Casimir bounds for a Heisenberg magnet on a graph of twelve sites and 13 bonds

Site i has spin sᵢ and spin vector Sᵢ (ħ = 1). Enclose the lowest eigenvalue E₀ of
  (a) H = S₁·S₂ + S₁·S₃ + S₂·S₄ + S₃·S₅ + S₄·S₆ + S₄·S₇ + S₅·S₆ + S₆·S₈ + S₇·S₉ + S₇·S₁₀ + S₈·S₁₁ + S₁₀·S₁₁ + S₁₁·S₁₂, with all spins 3/2
  (b) H = S₁·S₂ + 3S₁·S₃ + S₂·S₄ + 2S₃·S₅ + 3S₄·S₆ + S₄·S₇ + S₅·S₆ + S₆·S₈ + 2S₇·S₉ + S₇·S₁₀ + S₈·S₁₁ + S₁₀·S₁₁ + 3S₁₁·S₁₂, with all spins 1/2
  (c) H = S₁·S₂ + S₁·S₃ + S₂·S₄ + S₃·S₅ + S₄·S₆ + S₄·S₇ + S₅·S₆ + S₆·S₈ + S₇·S₉ + S₇·S₁₀ + S₈·S₁₁ + S₁₀·S₁₁ + S₁₁·S₁₂, with all spins 1/2

Bounds are rounded outwards (lower ones down, upper ones up). Percentages come from the rounded numbers as printed.

(a) Giving each term its own lowest eigenvalue, E₀ ≥ −195/4. Larger blocks can do better, and the addition of angular momenta solves some of them.

If the spins of two groups of sites add up to p ≥ q, the scalar product of their spin vectors is at least −q(p + 1). Allowing stars (a site with some of its neighbours), write H as the sum of the left sides in
  S₂·(S₁ + S₄) ≥ −(3/2)·4 = −6
  S₃·(S₁ + S₅) ≥ −6
  S₆·(S₄ + S₅ + S₈) ≥ −(3/2)·(11/2) = −33/4
  S₇·(S₄ + S₉ + S₁₀) ≥ −33/4
  S₁₁·(S₈ + S₁₀ + S₁₂) ≥ −33/4
So E₀ ≥ −147/4 = −36.75.

For an upper bound, take the state with
  S₁₁ and S₈ + S₁₀ + S₁₂ (spin 9/2) coupled to spin 3 up, with scalar product −33/4 and ⟨S₈ᶻ⟩ = ⟨S₁₀ᶻ⟩ = ⟨S₁₂ᶻ⟩ = 11/8, ⟨S₁₁ᶻ⟩ = −9/8
  S₂ + S₃ (spin 3) and S₁ coupled to spin 3/2 down, with scalar product −6 and ⟨S₁ᶻ⟩ = 9/10, ⟨S₂ᶻ⟩ = ⟨S₃ᶻ⟩ = −6/5
  S₄ᶻ = S₅ᶻ = S₉ᶻ = 3/2, S₆ᶻ = S₇ᶻ = −3/2
In a group of sites at its largest spin p, Sᵢ acts as sᵢ/p times the group's spin, and an inner bond gives sᵢsⱼ. The moments follow from a rule: if spins p and q are coupled to total spin S with Sᶻ = S, the first has the mean z component [S(S+1) + p(p+1) − q(q+1)]/(2S + 2). A bond between separate factors of the state gives ⟨Sᵢᶻ⟩⟨Sⱼᶻ⟩. This gives ⟨H⟩ = −3 − 3 + (−6/5)·(3/2) + (−6/5)·(3/2) + (3/2)·(−3/2) + (3/2)·(−3/2) + (3/2)·(−3/2) + (−3/2)·(11/8) + (−3/2)·(3/2) + (−3/2)·(11/8) − 11/4 − 11/4 − 11/4 = −30.975.

Hence −36.75 ≤ E₀ ≤ −30.975, a gap of 19% of the trial energy's depth below the spectrum's mean (at 0).

(b) Term by term, E₀ ≥ −63/4.

Allowing stars, write H as the sum of the left sides in
  S₄·S₆ ≥ −(1/2)·(3/2) = −3/4
  S₇·S₉ ≥ −3/4
  2S₁₁·S₁₂ ≥ −2·(1/2)·(3/2) = −3/2
  S₁·(S₂ + S₃) ≥ −(1/2)·2 = −1
  2S₃·(S₁ + S₅) ≥ −2·(1/2)·2 = −2
  S₄·(S₂ + S₆) ≥ −1
  S₆·(S₄ + S₅ + S₈) ≥ −(1/2)·(5/2) = −5/4
  S₇·(S₄ + S₉ + S₁₀) ≥ −5/4
  S₁₁·(S₈ + S₁₀ + S₁₂) ≥ −5/4
The shared terms add up: 1 + 1 + 1 = 3 for S₄·S₆; 1 + 1 = 2 for S₇·S₉; 2 + 1 = 3 for S₁₁·S₁₂; 1 + 2 = 3 for S₁·S₃. So E₀ ≥ −43/4 = −10.75.

For an upper bound, take the state with
  S₂ + S₃ (spin 1) and S₁ + S₅ (spin 1) coupled to spin 0, with scalar product −2
  the singlets S₁₁·S₁₂ = S₄·S₆ = S₇·S₉ = −3/4
  S₁₀ᶻ = S₈ᶻ = 1/2
This gives ⟨H⟩ = −1/2 + 3·(−1/2) + 2·(−1/2) + 3·(−3/4) + 2·(−3/4) + 3·(−3/4) = −9.

Hence −10.75 ≤ E₀ ≤ −9, a gap of 19% of the trial energy's depth below the spectrum's mean (at 0). Numerically (uncertified) E₀ ≈ −9.6686, so the lower bound has 62% of the slack.

(c) Term by term, E₀ ≥ −39/4.

Allowing stars, write H as the sum of the left sides in
  S₂·(S₁ + S₄) ≥ −1
  S₃·(S₁ + S₅) ≥ −1
  S₆·(S₄ + S₅ + S₈) ≥ −5/4
  S₇·(S₄ + S₉ + S₁₀) ≥ −5/4
  S₁₁·(S₈ + S₁₀ + S₁₂) ≥ −5/4
So E₀ ≥ −23/4 = −5.75.

For an upper bound, take the state with
  S₁ + S₄ (spin 1) and S₂ coupled to spin 1/2 down, with scalar product −1 and ⟨S₁ᶻ⟩ = ⟨S₄ᶻ⟩ = −1/3, ⟨S₂ᶻ⟩ = 1/6
  S₃ + S₆ (spin 1) and S₅ coupled to spin 1/2 up, with scalar product −1 and ⟨S₃ᶻ⟩ = ⟨S₆ᶻ⟩ = 1/3, ⟨S₅ᶻ⟩ = −1/6
  S₈ + S₁₂ (spin 1) and S₁₁ coupled to spin 1/2 down, with scalar product −1 and ⟨S₈ᶻ⟩ = ⟨S₁₂ᶻ⟩ = −1/3, ⟨S₁₁ᶻ⟩ = 1/6
  S₉ + S₁₀ (spin 1) and S₇ coupled to spin 1/2 down, with scalar product −1 and ⟨S₇ᶻ⟩ = 1/6, ⟨S₉ᶻ⟩ = ⟨S₁₀ᶻ⟩ = −1/3
This gives ⟨H⟩ = −1/2 + (−1/3)·(1/3) − 1/2 − 1/2 + (−1/3)·(1/3) + (−1/3)·(1/6) − 1/2 + (1/3)·(−1/3) − 1/2 − 1/2 − 1/2 + (−1/3)·(1/6) − 1/2 = −40/9 ≤ −4.4444.

Hence −5.75 ≤ E₀ ≤ −4.4444, a gap of 29% of the trial energy's depth below the spectrum's mean (at 0). Numerically E₀ ≈ −5.3240, so the upper bound has 67% of the slack.